Classical Heisenberg spins on the flattened diamond lattice, with J₁, J₂, J₃ and J₄

The infinite flattened diamond lattice has sites (0,0,0), (1,1,1), repeated with periods (0,0,4), (2,0,2) and (0,2,2), with metric R² = 7x² + 7y² + z². Each site has a classical unit vector S in three dimensions, and H = Σ J Sᵢ·Sⱼ, counting each pair once, with couplings labelled by symmetry class.

class | R² | example | pairs per site
1 | 15 | (0,0,0) to (1,1,1) | 2
2 | 16 | (0,0,0) to (0,0,4) | 1
3 | 23 | (0,0,0) to (−1,1,3) | 2
4 | 32 | (0,0,0) to (2,0,2) | 4

Bound the ground-state energy per site, E₀, for (J₁, J₂, J₃, J₄) = (−3, 1, 1, −1), (−8, 4, 3, 4), (6, −3, −1, 3) and (6, 3, 5, 1).

Decimal bounds are rounded outwards (lower ones down, upper ones up). The field that saturates the spins is rounded up, and gaps come from the printed bounds.

The Luttinger–Tisza method relaxes |S| = 1 on every site to ⟨|S|²⟩ = 1 on average. The energy is then a quadratic form in Fourier modes, so E₀ ≥ min λ(k), where λ is the lowest eigenvalue of Λ = ½ Σ J e^(ik·r), summed over the separations r from one sublattice to another. Here k·r = ux + vy + wz, and the sublattices are those of (0,0,0) and (1,1,1). The nonzero upper entries are
Λ₁₁ = Λ₂₂ = J₂ cos 4w + 2J₄(cos 2u cos 2w + cos 2v cos 2w)
Λ₁₂ = 2J₁(cos u cos v cos w − i sin u sin v sin w) + 2J₃(cos u cos v cos 3w + i sin u sin v sin 3w)

Symmetric points of the zone, with some exact eigenvalues, are:
k₁ = (0°, 0°, 0°): J₂ + 4J₄ − 2J₁ − 2J₃, 2J₁ + J₂ + 2J₃ + 4J₄
k₂ = (90°, 0°, 0°): J₂ (×2)
k₃ = (90°, 0°, 45°): −J₂ (×2)
k₄ = (45°, 45°, 45°): J₁ − J₂ − J₃, J₃ − J₁ − J₂
k₅ = (90°, 90°, 0°): J₂ − 4J₄ (×2)

For (−3, 1, 1, −1), in terms of each class's mean C = ⟨Sᵢ·Sⱼ⟩, the energy per site is E = −6C₁ + C₂ + 2C₃ − 4C₄ ≥ −13. A squared sum of the spins a, b, c, … of a cluster is never negative, and averaging it over the cluster's symmetry images constrains these means. Brackets give the classes of its pairs. Elaborate squares can do better than simple ones, but are listed only where they match the best bound from λ.
On the tetrahedron a (1,−1,−1), b (0,0,0), c (1,1,1), d (2,0,2) [ab, bc, cd in class 1; ad in 3; ac, bd in 4], ⟨|b + c − a − d|²⟩ = 4 − 2C₁ + 2C₃ − 4C₄, so L₁ = 2 − C₁ + C₃ − 2C₄ ≥ 0.
On the triangle a (0,0,0), b (1,1,1), c (2,0,2) [ab, bc in 1; ac in 4], ⟨|2b − a − c|²⟩ = 6 − 8C₁ + 2C₄, so L₂ = 3 − 4C₁ + C₄ ≥ 0.
On (2,0,−2), (0,0,0), (1,1,1) [bc in 1; ac in 3; ab in 4], L₃ = ⟨|a − b + c|²⟩ = 3 − 2C₁ + 2C₃ − 2C₄ ≥ 0.
On (0,0,0), (2,0,2), (0,0,4) [ac in 2; ab, bc in 4], L₄ = ⟨|a − b + c|²⟩ = 3 + 2C₂ − 4C₄ ≥ 0. So E + 8 = L₁ + L₂ + (1/2)L₃ + (1/2)L₄ ≥ 0.
In floating point, λ = −7, 1, −1, −5, 5 at the symmetric points. The least found is −7.7014, at k = (0°, 0°, 28.7°). A grid of N steps along each reciprocal period misses at most B(2π/N)²/8, where B sums bounds on Λ's second derivatives in those phases. With B = 27/2, the grids N = 8, 64, 8192 (refined only where needed, in interval arithmetic) have the least λ = −7.6063, −7.7005, −7.70138, and so prove E₀ ≥ −8.65, −7.717, −7.7014, in 0.3 s.
Coplanar spins at azimuth k·r + φ on the site at r (one φ for each sublattice), with k = (0°, 0°, 28.7°), φ = (0°, 0°), all at polar angle 90° (as whenever none is given), have C = (0.8771, −0.4195, 0.0680, 0.5388) and E ≤ −7.7013. So −7.7014 ≤ E₀ ≤ −7.7013. Relative to the size of the upper bound, the gaps were 69% (bonds), 3.9% (squares) and 0.0013% (Luttinger–Tisza, all from the grid and rounding). The lower bound used only ⟨|S|²⟩ = 1, so it holds for every mode. The uniform mode has eigenvalue −7, so at magnetization M, E ≥ −7.7014 + 0.7014M², and a field h ≥ 1.41, which adds −hM, saturates the spins.

For (−8, 4, 3, 4), E = −16C₁ + 4C₂ + 6C₃ + 16C₄ ≥ −42.
On the sites of L₂, L₅ = ⟨|a − b + c|²⟩ = 3 − 4C₁ + 2C₄ ≥ 0.
On the sites of L₄, L₆ = ⟨|a + b + c|²⟩ = 3 + 2C₂ + 4C₄ ≥ 0. So E + 24 = 4L₅ + 2L₆ + 6(1 + C₃) ≥ 0.
Here λ = 10, 4, −4, −15, −12 at the symmetric points. The least found is −24, at k = (90°, 90°, 30°).
Coplanar spins with k = (90°, 90°, 30°), φ = (0°, 90°) have C = (1/2, −1/2, −1, −1/2) and E = −24. So E₀ = −24. The gaps were 75% (bonds) and 0 (squares).

For (6, −3, −1, 3), E = 12C₁ − 3C₂ − 2C₃ + 12C₄ ≥ −29.
On the sites of L₄, ⟨|a + 2b + c|²⟩ = 6 + 2C₂ + 8C₄, so L₇ = 3 + C₂ + 4C₄ ≥ 0.
On the sites of L₁, ⟨|a + b + c + d|²⟩ = 4 + 6C₁ + 2C₃ + 4C₄, so L₈ = 2 + 3C₁ + C₃ + 2C₄ ≥ 0.
On (0,0,0), (1,1,1), (0,0,4) [ab in 1; ac in 2; bc in 3], L₉ = ⟨|a + b − c|²⟩ = 3 + 2C₁ − 2C₂ − 2C₃ ≥ 0.
On the tetrahedron a (0,0,0), b (1,1,1), c (2,0,2), d (0,0,4) [ab, bc in 1; ad in 2; bd in 3; ac, cd in 4], L₁₀ = ⟨|2a + b + c − d|²⟩ = 7 + 6C₁ − 4C₂ − 2C₃ + 2C₄ ≥ 0. So E + 137/8 = (7/4)L₇ + (9/4)L₈ + (15/8)L₉ + (1/4)L₁₀ ≥ 0.
Here λ = −1, −3, 3, −4, −15 at the symmetric points. The least found is −16.6647, at k = (90°, 90°, 10.7°). With B = 253/8, the grids N = 8, 64, 8192 have the least λ = −15.7070, −16.6601, −16.66466, and so prove E₀ ≥ −18.2, −16.699, −16.6647.
Coplanar spins with k = (90°, 90°, 10.7°), φ = (0°, −90°) have C = (−0.185667, 0.733730, 0.531399, −0.931056) and E ≤ −16.6646. So −16.6647 ≤ E₀ ≤ −16.6646. The gaps were 74% (bonds), 2.8% (squares) and 0.00060% (Luttinger–Tisza, all from the grid and rounding).

For (6, 3, 5, 1), E = 12C₁ + 3C₂ + 10C₃ + 4C₄ ≥ −29.
On the sites of L₉, ⟨|a + 2b + c|²⟩ = 6 + 4C₁ + 2C₂ + 4C₃, so L₁₁ = 3 + 2C₁ + C₂ + 2C₃ ≥ 0. So E + 15 = 2L₈ + 3L₁₁ + 2(1 + C₃) ≥ 0.
Here λ = −15, 3, −3, −4, −1 at the symmetric points. The least found is −15, at k₁.
Collinear spins with k = (0°, 0°, 0°), φ = (0°, 180°) have C = (−1, 1, −1, 1) and E = −15. So E₀ = −15. The gaps were 93% (bonds) and 0 (squares).